Spectral gap of a quantum graph with 13 vertices and 13 wires

The wires are AD, AI, BJ, CK, DE, DF, DG, FM of length 1; AB, BC, CE, EL, FH of length 2. The Hamiltonian is −d²/dx², with ψ continuous and outgoing slopes that add up to zero at each vertex, so λ₁ = 0. Bound the gap λ₂. Then enclose the next levels.

Bounds are rounded outwards (lower ones down, upper ones up). Percentages and ratios come from the printed bounds.

Cutting AI, BJ, CK, DF, DG, EL, FH or FM disconnects the graph, so rearrangement compares it only with an interval of the same length 18 (Nicaise): λ₂ ≥ π²/324 ≥ 0.0304.

From above, take ψ linear on each wire, with A = 0, B = −6, C = −6, D = 3, E = −1, F = 8, G = 3, H = 12, I = 0, J = −7, K = −7, L = −1, M = 9.

wire | ℓ | ∫ψ′² | ∫ψ | ∫ψ²
AB | 2 | 18 | −6 | 24
AD | 1 | 9 | 3/2 | 3
AI | 1 | 0 | 0 | 0
BC | 2 | 0 | −12 | 72
BJ | 1 | 1 | −13/2 | 127/3
CE | 2 | 25/2 | −7 | 86/3
CK | 1 | 1 | −13/2 | 127/3
DE | 1 | 16 | 1 | 7/3
DF | 1 | 25 | 11/2 | 97/3
DG | 1 | 0 | 3 | 9
EL | 2 | 0 | −2 | 2
FH | 2 | 8 | 20 | 608/3
FM | 1 | 1 | 17/2 | 217/3
all | 18 | 183/2 | −1/2 | 533

With its mean removed, λ₂ ≤ (183/2)/(533 − (−1/2)²/18) = 6588/38375 ≤ 0.1717.

On all such functions, ∫ψ′² − 0.15∫ψ² has the diagonal (2.3, 1.75, 1.75, 3.8, 1.75, 2.3, 0.95, 0.4, 0.95, 0.95, 0.95, 0.4, 0.95) and the off-diagonals −1.025 for ℓ = 1 and −0.55 for ℓ = 2. Of its pivots 2.30, 1.62, 1.56, 3.30, 1.22, 1.89, 0.457, 0.210, 0.116, −0.880, 0.911, 0.308, 0.115, one is negative, so these functions' gap exceeds 0.15. The rest of a general ψ vanishes at the vertices, adds its energy without a cross term, and costs at least π²/4. By Cauchy–Schwarz, 1/λ₂ ≤ 1/0.15 + 4/π², so λ₂ ≥ 0.1414. Dividing the wires into equal elements, the same two arguments give:

length | nodes | lower | upper | width/upper | time
1 | 18 | 0.1621 | 0.1649 | 1.7% | 2 ms
1/2 | 36 | 0.16251 | 0.16319 | 0.42% | 3 ms
1/4 | 72 | 0.16260 | 0.16278 | 0.11% | 3 ms
1/8 | 144 | 0.162628 | 0.162671 | 0.026% | 20 ms

On a wire of length ℓ, a solution of energy k² is fixed by its end values, which allows an exact count. The number of levels below k² is Σ⌊kℓ/π⌋ plus the number of negative Gaussian pivots of the vertex matrix with diagonal Σ cot kℓ and off-diagonals −1/sin kℓ.

Here every kℓ is below π, so only the pivots count.

k | pivots, A to M | count
0.40328 | 5.65, 3.92, 3.77, 8.11, 2.90, 4.61, 1.08, 0.452, 0.066, −14.9, 1.81, 0.660, 1.8×10⁻⁵ | 1
0.40329 | 5.65, 3.92, 3.77, 8.11, 2.90, 4.61, 1.08, 0.452, 0.066, −15.0, 1.81, 0.659, −0.00013 | 2

The count alone gives 0.1626347 ≤ λ₂ ≤ 0.1626429, and its lower bound is 5.3 times the first one.

The same count encloses the next levels, here beside Friedlander's lower bound (nπ/36)² and the levels ((n − 1)π/18)² of an interval, which are no bound in general.

n | Friedlander | interval | lower | upper
3 | 0.0685 | 0.122 | 0.2899 | 0.2900
4 | 0.121 | 0.274 | 0.4232 | 0.4233
5 | 0.190 | 0.487 | 0.6871 | 0.6873
6 | 0.274 | 0.762 | 1.038 | 1.039
7 | 0.373 | 1.10 | 1.351 | 1.352
8 | 0.487 | 1.49 | 1.740 | 1.742
9 | 0.616 | 1.95 | 2.467 | 2.468
10 | 0.761 | 2.47 | 2.467 | 2.468
11 | 0.921 | 3.05 | 3.320 | 3.321
12 | 1.09 | 3.69 | 3.916 | 3.917